The ground-state spin of Mn₄Cr₄ as a Möbius ladder with 4 rungs

Sites 1, 3, 5, 7 are Mn²⁺ (s = 5/2); sites 2, 4, 6, 8 are Cr³⁺ (s = 3/2). H = Σ J Sᵢ·Sⱼ over 12 bonds (model values, cm⁻¹):
J = 16 on 2–6, 4–8
J = 8 on 1–2, 1–8, 2–3, 3–4, 4–5, 5–6, 6–7, 7–8
J = 1 on 1–5, 3–7
Without diagonalizing, which total spin from 0 to 16 has the least energy E(S)? M is the total Sᶻ.

Bounds, including those in the coupled state's steps, are rounded outwards (lower ones down, upper ones up). Differences and the percentage come from the printed bounds.

Lieb–Mattis fails on the loop 1–2–3–4–5–1, with its 5 antiferromagnetic bonds. A best collinear state turns 2, 4, 5, 7 down and frustrates 1–8, 4–5, for an energy −324.5 + 2×60 = −204.5 and |M| = 0.

S(A) sums the spins on the sites A, and a ⊗ b → c gives the sizes of two spins and of their sum. In a coupled state Sᵢ acts as gᵢS(A) (projection theorem), with g = 1 at first. Joining A to B adds the energy K times the product S(A)·S(B), where K = Σ J gᵢgⱼ over the bonds between them:
  Align S(1,6) to 4: g = 3/8 for s = 3/2 and 5/8 for s = 5/2.
  Align S(5,8) to 4: g = 3/8 for s = 3/2 and 5/8 for s = 5/2.
  S₄ with S(5,8), 3/2 ⊗ 4 → 5/2: product (8.75 − 3.75 − 20)/2 = −7.5, K = 8×(5/8) + 16×(3/8) = 11, energy −82.5; g scales by (3.75 − 7.5)/8.75 = −3/7 and 10/7.
  S(1,6) with S₂, 4 ⊗ 3/2 → 5/2: product (8.75 − 20 − 3.75)/2 = −7.5, K = 8×(5/8) + 16×(3/8) = 11, energy −82.5; g scales by (20 − 7.5)/8.75 = 10/7 and −3/7.
  S(1,2,6) with S(4,5,8), 5/2 ⊗ 5/2 → 2: product (6 − 8.75 − 8.75)/2 = −5.75, K = 1×(25/28)×(25/28) + 2×8×(15/28)×(25/28) = 6625/784, energy < −48.588; g scales by 1/2 and 1/2.
  S(1,2,4,5,6,8) with S₃, 2 ⊗ 5/2 → 9/2: product (24.75 − 6 − 8.75)/2 = 5, K = 2×8×(−3/14) = −24/7, energy −120/7; g scales by (6 + 5)/24.75 = 4/9 and 5/9.
  S(1…6,8) with S₇, 9/2 ⊗ 5/2 → 2: product (6 − 24.75 − 8.75)/2 = −13.75, K = 1×(5/9) + 2×8×(5/42) = 155/63, energy −8525/252.
So min E ≤ −2×82.5 − 48.588 − 120/7 − 8525/252 < −264.56, with S = 2. A matrix-product state certifies E(0) ≤ −304.9. Any sector with a lower bound above that is out.

Split H − (181/3)M into solvable pieces, whose minima add up to a lower bound. M′ is a piece's own M:
  (50/9) S₁·S₂ − (50/3)M′ is least at 5/2 ⊗ 3/2 → 2: (50/9)×(−13/4) − (50/3)×2 = −925/18; likewise S₁·S₈, S₂·S₃, S₃·S₄, S₄·S₅, S₅·S₆, S₆·S₇ and S₇·S₈
  S₁·S₅ − 5M′ is least at 5/2 ⊗ 5/2 → 4: 5/4 − 5×4 = −75/4; likewise S₃·S₇
  16 S₂·S₆ − 16M′ is least at 3/2 ⊗ 3/2 → 0: 16×(−15/4) − 16×0 = −60; likewise S₄·S₈
  (22/9) S₂·S(1,3) − 11M′ is least at 3/2 ⊗ 5 → 7/2: (22/9)×(−9) − 11×(7/2) = −121/2; likewise S₄·S(3,5), S₆·S(5,7) and S₈·S(1,7)
Bonds in several pieces get their full J: 50/9 + 22/9 = 8 on 1–2 (and bonds equivalent by symmetry). The pieces' fields total 2×50/3 + 2×11 + 5 = 181/3 on 1, 3, 5, 7; 2×50/3 + 16 + 11 = 181/3 on 2, 4, 6, 8. The sum is −8×925/18 − 2×75/4 − 2×60 − 4×121/2 = −14591/18, so at M = S, E(S) ≥ −14591/18 + (181/3)S. That reaches −304.9 at S ≈ 8.38, and excludes S ≥ 9.

A moment bound minimizes ⟨H⟩ requiring only ⟨O†O⟩ ≥ 0 for spin polynomials O of a given degree (at degree 3, scalars and vectors on connected sites), and that S² acts as S(S+1) in the moments used. Optimality adds two facts about a sector's lowest state: ⟨[H, Sᵢ·Sⱼ×Sₖ]⟩ = 0, and ⟨[O, [H, O]]⟩ ≥ 0 for O = Σ c Sᵢ·Sⱼ. Certified bounds on E(S) (costs are for S = 0), with a dash where one wasn't run:
S | multiplets | degree 1 (6 moments, <0.1 s) ≥ | degree 2 (71, <0.1 s) ≥ | + optimality (71, 0.1 s) ≥ | + degree 3 (368, 0.6 s) ≥ | trial ≤
0 | 852 | −396.73 | −310.45 | −309.10 | −305.04 | −304.90
1 | 2428 | −394.78 | −309.34 | −308.14 | −303.81 | −301.95
2 | 3652 | −390.78 | −306.65 | −305.61 | −300.73 | −264.56
3 | 4378 | −384.56 | −302.28 | – | – | –
4 | 4566 | −375.82 | −295.87 | – | – | –
5 | 4280 | −364.10 | −286.60 | – | – | –
6 | 3656 | −348.68 | −272.50 | – | – | –
7 | 2863 | −328.65 | −252.64 | – | – | –
8 | 2057 | −302.93 | – | – | – | –
The spins not listed are already excluded.

Degree 1 removes S = 8; degree 2 removes S = 3 to 7; optimality removes none; degree 3 removes S = 1 and 2. E(0) is enclosed to 0.14 cm⁻¹ (0.046% of 304.9). So the ground state has S = 0, as the collinear state suggests. The lowest level of another spin lies between −303.81 + 304.9 = 1.09 and −301.95 + 305.04 = 3.09 cm⁻¹ higher.

Uncertified, symmetrized ⟨Sᵢ·Sⱼ⟩ at S = 0 in the last relaxation (trial state in brackets), for one bond of each symmetry class: −3.16 (−3.16) on 1–2, −7.50 (−7.49) on 1–5, −2.75 (−2.75) on 2–6.